The critical coupling of an exponential well

(a) A particle in three dimensions has H = p² − λv, with ħ = 1, v = q + q³ and q = e^(−r). Enclose the coupling λ₁ above which it has a negative level.
(b) As in (a), with v = q + 2q³.
(c) As in (a), with v = q + 3q³.

Bounds are rounded outwards (lower ones down, upper ones up), and β is rounded up. Gaps and percentages come from the rounded numbers as printed.

(a) The lowest state is an s wave. Let f = rψ, which vanishes at r = 0 and is bounded at zero energy. Let G invert f ↦ −f″; here Gqⁿ = (1 − qⁿ)/n². Then 1/λ₁ is the top eigenvalue of the positive Birman–Schwinger operator K = Gv. The trace of K is ∫rv dr = 10/9, so λ₁ ≥ 9/10 = 0.9.

For f > 0 and g = Kf, −g″ = vf, so Barta's inequality and the Rayleigh quotient of g give inf f/g ≤ λ₁ ≤ ∫vfg/∫vg². Integrals use ∫qⁿ dr = 1/n.

With f = 1 − q, vf = q − q² + q³ − q⁴ and g = (1/144)h, where h = 115 − 144q + 36q² − 16q³ + 9q⁴.
  (115 − 29q + 7q² − 9q³)(f/g − 5/4) = 1/4 + 145q/4 − 35q²/4 + 45q³/4 = (45/4)q(q − 7/18)² + 1/4 + 4975q/144 ≥ 0
  ∫vfh = 115 − 259/2 + 295/3 − 311/4 + 41 − 61/6 + 25/7 − 9/8 = 6613/168
  ∫vh² = 13225 − 16560 + 42241/3 − 11792 + 7398 − 8896/3 + 8878/7 − 504 + 985/9 − 144/5 + 81/11 = 14685688/3465
So λ₁ ≥ 5/4 = 1.25 and λ₁ ≤ 144·(6613/168)/(14685688/3465) < 1.3374.

By the trace, K's other eigenvalues are at most 10/9 − 431932/577665 ≤ 0.37 = β. This f has ∫vf² = 1 − 1 + 2/3 − 1/2 + 1/5 = 11/30, and Temple's inequality for K gives λ₁ ≥ (∫vfg − β∫vf²)/(∫vg² − β∫vfg) = (6613/24192 − 0.37·(11/30))/(1835711/8981280 − 0.37·(6613/24192)) > 1.3335.

So 1.3335 ≤ λ₁ ≤ 1.3374, a gap of 0.29% of λ₁ itself. Numerically (uncertified) λ₁ ≈ 1.33643. On the same scale the lower bounds 0.9000, 1.2500 and 1.3335 miss it by 33%, 6.5% and 0.22%, and the upper by 0.073%.

(b) The trace of K is ∫rv dr = 11/9, so λ₁ ≥ 9/11 > 0.81818.

With f = 1 − q, vf = q − q² + 2q³ − 2q⁴ and g = (1/72)h, where h = 61 − 72q + 18q² − 16q³ + 9q⁴.
  (61 − 11q + 7q² − 9q³)(f/g − 72/61) = 792q/61 − 504q²/61 + 648q³/61 = (648/61)q(q − 7/18)² + 694q/61 ≥ 0
  ∫vfh = 61 − 133/2 + 212/3 − 75 + 41 − 77/6 + 50/7 − 9/4 = 1951/84
  ∫vh² = 3721 − 4392 + 14822/3 − 5528 + 18486/5 − 5480/3 + 8032/7 − 504 + 1241/9 − 288/5 + 162/11 = 4679984/3465
So λ₁ ≥ 72/61 > 1.18032 and λ₁ ≤ 72·(1951/84)/(4679984/3465) < 1.23814.

By the trace, K's other eigenvalues are at most 11/9 − 2339992/2897235 ≤ 0.42 = β. This f has ∫vf² = 1 − 1 + 1 − 1 + 2/5 = 2/5, and Temple's inequality for K gives λ₁ ≥ (∫vfg − β∫vf²)/(∫vg² − β∫vfg) = (1951/6048 − 0.42·(2/5))/(292499/1122660 − 0.42·(1951/6048)) > 1.23614.

So 1.23614 ≤ λ₁ ≤ 1.23814, a gap of 0.16% of λ₁ itself. Numerically (uncertified) λ₁ ≈ 1.237656. On the same scale the lower bounds 0.81818, 1.18032 and 1.23614 miss it by 34%, 4.6% and 0.12%, and the upper by 0.039%.

(c) The trace of K is ∫rv dr = 4/3, so λ₁ ≥ 3/4 = 0.75.

With f = 1 − q, vf = q − q² + 3q³ − 3q⁴ and g = (1/48)h, where h = 43 − 48q + 12q² − 16q³ + 9q⁴.
  (43 − 5q + 7q² − 9q³)(f/g − 48/43) = 240q/43 − 336q²/43 + 432q³/43 = (432/43)q(q − 7/18)² + 524q/129 ≥ 0
  ∫vfh = 43 − 91/2 + 63 − 301/4 + 41 − 31/2 + 75/7 − 27/8 = 1013/56
  ∫vh² = 1849 − 2064 + 2961 − 3728 + 12462/5 − 1472 + 7834/7 − 504 + 499/3 − 432/5 + 243/11 = 174536/231
So λ₁ ≥ 48/43 > 1.11627 and λ₁ ≤ 48·(1013/56)/(174536/231) < 1.14919.

By the trace, K's other eigenvalues are at most 4/3 − 87268/100287 ≤ 0.47 = β. This f has ∫vf² = 1 − 1 + 4/3 − 3/2 + 3/5 = 13/30, and Temple's inequality for K gives λ₁ ≥ (∫vfg − β∫vf²)/(∫vg² − β∫vfg) = (1013/2688 − 0.47·(13/30))/(21817/66528 − 0.47·(1013/2688)) > 1.14839.

So 1.14839 ≤ λ₁ ≤ 1.14919, a gap of 0.070% of λ₁ itself. Numerically (uncertified) λ₁ ≈ 1.149008. On the same scale the lower bounds 0.75000, 1.11627 and 1.14839 miss it by 35%, 2.8% and 0.054%, and the upper by 0.016%.